Moment hierarchy for the spin-1/2 Heisenberg model on a modulated honeycomb lattice, J = (0.5, −1, 0.5, 0.6)

Spins 1/2 sit on an infinite honeycomb lattice with a periodic pattern of couplings. Its 2D cell has six sites (A1, A2, B1, B2, C1, C2), and C1(1,0) is C1 shifted by (1,0) cells. Each cell's nine bonds form four symmetry classes:
class 1, J₁ = 0.5: A1–B1, A2–B2 (making dimers)
class 2, J₂ = −1: A1–C1, A1–C1(1,0), A2–C2, A2–C2(1,0) (making chains)
class 3, J₃ = 0.5: B1–B2, B1–B2(−1,0) (making chains)
class 4, J₄ = 0.6: C1–C2(0,−1) (making dimers)
H = Σ J Sᵢ·Sⱼ counts each bond once, with ħ = 1. Bound the ground-state energy per site, e.

Bounds and proved ranges are rounded outwards (lower ends down, upper ends up), and a tiny safety margin can shift even round values. Gaps and percentages come from the printed numbers.

Let c₁, c₂, c₃, c₄ be the means of ⟨S·S⟩ over each class. Then e = (1/6)c₁ − (2/3)c₂ + (1/6)c₃ + 0.1 c₄. Adding angular momenta shows −c₂ ≥ −1/4 on a bond, c₄ ≥ −3/4 on a bond and c₁ + c₃ ≥ −1 on a two-arm star (B1, A1, B2). Multiplying by 2/3, 0.1 and 1/6 and summing gives e ≥ −0.4084.

Any state bounds e from above. These repeat a unit along the given cell vectors, perhaps with commuting or disjoint gates on top, so that interval arithmetic can evaluate them on the infinite lattice.
optimized unit | repeated by | e ≤
six unentangled spins | (1,0) (0,1) | −0.275 + 10⁻⁶
six spins with 9 commuting gates exp(−iθSᶻSᶻ), one a bond, in local axes | (1,0) (0,1) | −0.3110
two 12-site clusters | (4,0) (1,−1) | −0.3114
two 12-site clusters joined by six 4-site gates | (2,0) (0,2) | −0.3172

The matrix ⟨P†Q⟩ over any list of operators is positive semidefinite in every state. A ground state averaged over symmetries keeps its energy, so entries can be equated under translations and 4 point operations, and many vanish or coincide by spin symmetries and time reversal. Optimizing over the remaining entries, or moments, is a semidefinite program, whose dual certificate is verified in interval arithmetic. Lists are centred on A1, B1 and C1, with 1 included, and reach is the sum of an operator's sites' distances from the centre, in bonds. For example, with A1, B1, C1 as sites 0 to 2, the matrix's real part, summed over components, includes
P \ Q | S₀ | S₁ | S₂ | iS₀×S₁ | iS₀×S₂
S₀ | 3/4 | c₁ | c₂ | −c₁ | −c₂
S₁ | c₁ | 3/4 | ⟨S₁·S₂⟩ | c₁ | 0
S₂ | c₂ | ⟨S₁·S₂⟩ | 3/4 | 0 | c₂
iS₀×S₁ | −c₁ | c₁ | 0 | 3/8 − (1/2)c₁ | (1/2)⟨S₁·S₂⟩
iS₀×S₂ | −c₂ | 0 | c₂ | (1/2)⟨S₁·S₂⟩ | 3/8 − (1/2)c₂

rung | operators added (how many at each centre) | moments | e ≥ | relative gap to −0.3172 | uncertified c₁, c₂, c₃, c₄ | seconds
1 | Sᵢ to reach 1 (4+4+4) | 10 | −0.8251 | 160% | −0.75, 0.75, −0.75, −0.75 | <0.1
2 | Sᵢ to reach 5 (46+46+46) | 158 | −0.8251 | 160% | −0.75, 0.75, −0.75, −0.75 | <0.1
3 | Sᵢ·Sⱼ on bonds to reach 5 (21+21+21) | 241 | −0.3970 | 25% | −0.60, 0.25, −0.43, −0.62 | 0.1
4 | Sᵢ×Sⱼ on bonds to reach 5 (21+21+21) | 407 | −0.3382 | 6.6% | −0.43, 0.23, −0.37, −0.50 | 0.2
5 | rank-2 SᵢSⱼ on bonds to reach 5 (21+21+21) | 407 | −0.3382 | 6.6% | −0.43, 0.23, −0.37, −0.50 | 0.2
6 | products of spins two steps apart to reach 2 (27+27+27) | 767 | −0.3322 | 4.7% | −0.42, 0.23, −0.37, −0.49 | 0.5
7 | three-spin products to reach 3 (36+36+36) | 1352 | −0.3290 | 3.7% | −0.41, 0.23, −0.37, −0.49 | 1
8 | Sᵢ to reach 7 (85+85+85); Sᵢ·Sⱼ on bonds to reach 7 (36+36+36); Sᵢ×Sⱼ on bonds to reach 9 (57+57+57); rank-2 SᵢSⱼ on bonds to reach 7 (36+36+36); products of spins two steps apart to reach 4 (81+81+81); three-spin products to reach 5 (48+48+48) | 4320 | −0.3269 | 3.1% | −0.41, 0.23, −0.36, −0.48 | 23
Rank 2 is the symmetric traceless part of the tensor product, and pairs two steps apart get all three products. Three-spin products live on connected triples, as Sᵢ(Sⱼ·Sₖ) and Sᵢ·(Sⱼ×Sₖ). The levels of a two-arm star require c₁ + c₃ ≥ −1, but rungs 1, 2 and 3 have −1.50, −1.50 and −1.03. Rung 4 has −0.80.

Starting from rung 7's −0.3290, each group of operators is either dropped or extended by one shell, and the extensions' gains were used to choose rung 8:
operators | e ≥ if dropped | next reach (how many) | moments | e ≥ if extended
Sᵢ | −0.3345 | 6 (64+64+64) | 1701 | −0.3287
Sᵢ·Sⱼ on bonds | −0.3290 | 7 (36+36+36) | 1517 | −0.3290
Sᵢ×Sⱼ on bonds | −0.3333 | 7 (36+36+36) | 1682 | −0.3286
rank-2 SᵢSⱼ on bonds | −0.3290 | 7 (36+36+36) | 1847 | −0.3290
products of spins two steps apart | −0.3314 | 4 (81+81+81) | 2105 | −0.3282
three-spin products | −0.3322 | 5 (48+48+48) | 1797 | −0.3288
Dropping Sᵢ costs most, 0.0055 or 47% of that rung's gap. Of the extensions that were run, that of products of spins two steps apart gains most, 0.0008 or 6.8% of that rung's gap. Adding Sᵢ·Sⱼ on bonds gained 0.4281 at first, but none of that is lost by dropping them now.

Rung 8 raises the −0.4084 worked out above to −0.3269, with a separate certificate that isn't printed. So −0.3269 ≤ e ≤ −0.3172, which is 0.0422 to 0.0519 below the unentangled state's −0.275. Quantum Monte Carlo on 960 sites at temperature 1/40 gives an uncertified −0.3207 ± 0.0001, 64% of the way from the lower bound to the upper. Minimizing and maximizing a mean under rung 7 and e ≤ −0.3172 bounds it too.
symmetry-averaged mean | rung 8, uncertified | best trial state | proved range
c₁ | −0.405 | −0.387 | −0.564 to −0.224
c₂ | 0.227 | 0.226 | ≥ 0.179
c₃ | −0.362 | −0.358 | not run
c₄ | −0.480 | −0.429 | −0.623 to −0.293
S·S on A1–B2 (2 steps) | 0.213 | not run | 0.071 to 0.248
S·S on A1–A1(1,0) (2 steps) | 0.219 | not run | ≥ 0.095
S·S on A1–A2(0,−1) (3 steps) | −0.284 | not run | −0.491 to 0.012
S·S on A1–B1(1,0) (3 steps) | −0.206 | not run | not run
S·S on A1–C2 (4 steps) | −0.218 | not run | not run

At other values of the spin S, rung 7 and a state with commuting gates, its repeating unit and angles chosen afresh for each row, give these bounds, beside the rung's uncertified means, all divided by S²:
S | e/S² ≥ | e/S² ≤ | relative gap | c₁ | c₂ | c₃ | c₄ | S·S on A1–B2
1 | −1.1966 | −1.1655 | 2.7% | −1.26 | 0.96 | −1.24 | −1.37 | 0.93
3/2 | −1.1615 | −1.1424 | 1.7% | −1.16 | 0.98 | −1.16 | −1.23 | 0.95
2 | −1.1450 | −1.1313 | 1.2% | −1.12 | 0.98 | −1.12 | −1.16 | 0.97
5/2 | −1.1355 | −1.1248 | 0.95% | −1.09 | 0.99 | −1.09 | −1.13 | 0.97
3 | −1.1293 | −1.1206 | 0.78% | −1.08 | 0.99 | −1.08 | −1.10 | 0.98